Two bosons in a double well, in one dimension

Two bosons (ħ = m = 1) move in the continuum on the whole line, in the potential v(x) = −4.5/cosh²(x + 1.25) − 4/cosh²(x − 1.25). They have the softened dipolar repulsion w(r) = 1/(r² + 0.5625)^(3/2). E is the lowest level, and E′ the second level.

Bounds, including those on v, orbital energies and Onsager's cost, are rounded outwards (lower ones down, upper ones up). Tabulated gaps come from the printed numbers.

Cutting the line at ±6 with Neumann conditions can only lower E, and v ≥ −0.002 outside. With one or two particles out there, their repulsion dropped and the rest bounded as below, the energy is at least −3.442 − 0.002 = −3.444 or −2 × 0.002 = −0.004. So a lower bound for |x| < 6 holds on the whole line, up to −3.444.

Inside the cuts, orbitals 1 to 3 have energies of at least −3.442, −2.994, −1.628. Dropping w gives E ≥ −2 × 3.442 = −6.884.

Onsager: w is positive definite, so the two particles with countercharges 0.7 and 0.5 at −1.25 and 1.25 have energy ≥ 0, self-terms included. In place of their repulsion, v gains 0.7w(|x + 1.25|) + 0.5w(|x − 1.25|), at a cost of ½(2 + 0.7² + 0.5²)w(0) + 0.35w(2.5) ≤ 3.268. The new levels inside the cuts give E ≥ −2 × 2.401 − 3.268 = −8.070, worse than dropping w.

A preliminary trial state gives E ≤ −6.36. Bazley's inequality w ≥ P[P(w + c)⁻¹P]⁻¹P − c holds for any projection P and shift c > 0. If P keeps the orbital products with energy under the cutoff −6.36 + c, all others stay at or above −6.36, and a finite matrix gives the bound. For the orbitals (1,1) alone, ⟨w⟩ ≈ 1.188 would become 1/0.5313 − 1 ≈ 0.882 at c = 1. The cutoff −5.36 keeps (1,1), (1,2) and (2,2), where 1/(w + 1) ≈ [[0.531, −0.133, −0.068], [−0.133, 0.765, 0.134], [−0.068, 0.134, 0.555]]. From unrounded entries and orbital energies, H becomes [[−5.901, 0.316, 0.168], [0.316, −6.019, −0.304], [0.168, −0.304, −5.089]], which gives −6.373. The best trial state's main configurations in the first eight orbitals have these uncertified weights.
orbitals | energy | in that matrix's lowest state | in the best trial state
(1,2) | −3.442 − 2.994 = −6.436 | 0.5741 | 0.5897
(1,1) | −2 × 3.442 = −6.884 | 0.3593 | 0.3280
(2,2) | −2 × 2.994 = −5.988 | 0.0666 | 0.0711
(1,3) | −3.442 − 1.628 = −5.070 | left out | 0.0084
(2,3) | −2.994 − 1.628 = −4.622 | left out | 0.0013
(3,3) | −2 × 1.628 = −3.256 | left out | 0.0009
all others | – | under 0.0005 | 0.0006

Rayleigh–Ritz with walls at ±6 gives upper bounds, and gaps are relative to w's effect, 0.524.
c | cutoff | Neumann states | lower | upper | gap | time
1 | −5.36 | 3 | −6.373 | −6.329 | 8.4% | 20 ms
3 | −3.36 | 9 | −6.3614 | −6.3555 | 1.1% | 20 ms
5 | −1.36 | 25 | −6.36055 | −6.35977 | 0.15% | 30 ms
10 | 3.64 | 84 | −6.36033 | −6.36021 | 0.023% | 30 ms
30 | 23.64 | 325 | −6.3602943 | −6.3602911 | 0.00061% | 0.10 s
So −6.3602943 ≤ E ≤ −6.3602911. Even without w, the enclosures of the orbital energies would leave a gap of 1.1×10⁻⁶. Removing one particle leaves one particle in [−3.44195, −3.44194], costing 2.9183411 to 2.9183543.

The same method encloses the other states.
state | bound without w (inside the cuts) | main orbitals and weight | lower | upper | minus E
second level | −6.436 | (1,1), 62% | −5.544667 | −5.544621 | [0.8156241, 0.8156733]
third level | −5.988 | (2,2), 80% | −4.924597 | −4.924564 | [1.4356941, 1.4357303]

Other repulsions give:
w | E | E′ − E
0.1/(r² + 0.5625)^(3/2) | [−6.77070, −6.77069] | [0.38916, 0.38918]
0.25/(r² + 0.5625)^(3/2) | [−6.62900, −6.62899] | [0.34180, 0.34182]
0.5/(r² + 0.5625)^(3/2) | [−6.48431, −6.48430] | [0.41821, 0.41825]
1.5/(r² + 0.5625)^(3/2) | [−6.28797, −6.28796] | [1.19383, 1.19389]